Saturation field of competing exchange on the bilayer Lieb lattice, J = (1, 1, −2)

Spins 1/2 sit on the infinite bilayer Lieb lattice. Its 2D cell has six sites (A1, A2, B1 to B4), and B1(0,1) is B1 shifted by (0,1) cells. Each cell's eleven bonds form three symmetry classes:
class 1, J₁ = 1: A1–B1, A1–B1(0,1), A1–B3, A1–B3(−1,0), A2–B2, A2–B2(0,1), A2–B4, A2–B4(−1,0) (in a layer, making separate nets)
class 2, J₂ = 1: A1–A2 (rungs, making dimers)
class 3, J₃ = −2: B1–B2, B3–B4 (rungs, making dimers)
H = Σ J Sᵢ·Sⱼ − h Σ Sᶻᵢ counts each bond once, with ħ = 1. Bound h*, the least h at which the fully polarized state is a ground state.

Bounds are rounded outwards (lower ones down, upper ones up). Gaps come from the printed bounds.

Let p₁, p₂, p₃ average the singlet projector Π = 1/4 − S·S by class, and n average ν = 1/2 − Sᶻ. A cell's energy exceeds the polarized state's by −8p₁ − p₂ + 4p₃ + 6hn. Since 0 ≤ Πᵢⱼ ≤ νᵢ + νⱼ, and the antiferromagnetic couplings sum to 5 at A1 and 2 at B1, h* ≤ 5.

Give a magnon, or one flipped spin, the amplitudes u = 4, −4, −1, 1, −1, 1 on A1, A2, B1, B2, B3, B4 in every cell. A bond's Π is then (Δu)²/2, and by class Σ(Δu)² is 8 × 5² = 200, 64 and 2 × 2² = 8. So h* ≥ (200 + 64 − 2 × 8)/(2 × 36) = 31/9 > 3.444.

This optimized state lies below the polarized one for h under its entry, by interval arithmetic.
state | h* ≥
one magnon, with Bloch phases (0°, 0°) per cell | 3.449
A search for compact bound states of two, three or four magnons found none that beats one magnon.

Spread the coefficients of −8p₁ − p₂ + 4p₃ + 6hn over a cluster to make an operator W, perhaps with added terms whose weights cancel over equivalent places. If W ≥ 0, then summing its symmetry copies shows that no state lies below the polarized one, so h* ≤ h. Here is one of 8 clusters tried with tuned weights, the best trade-off of bound and simplicity in its size range:
I, a square: A1, A2, B2, B1
The table has the best h at which a search by Newton's method certified each, to 0.001, with the number of free weights in brackets.
cluster | sites | equal weights | tuned weights | added pair terms | added three-site terms | gap relative to 3.449 | seconds
I | 4 | 3.450 | none free | none free | none free | 0.029% | <0.1

At h = 3.45, number the sites of I from 1 to 4 and share out these weights evenly:
Π, class 1, total −8: −8 over 1–4, 2–3
Π, class 2, total −1: −1 over 1–2
Π, class 3, total 4: 4 over 3–4
ν, A sites, total 6.9: 6.9 over 1, 2
ν, B sites, total 13.8: 13.8 over 3, 4
With 1 to 4 flipped spins, W's lowest levels are 0.00053, 1.4, 11, 21. Interval Cholesky factorization proves W ≥ 0.00053 outside the polarized state, where it vanishes, so h* ≤ 3.45.

So 3.449 ≤ h* ≤ 3.450. The two sides are only 0.001 apart.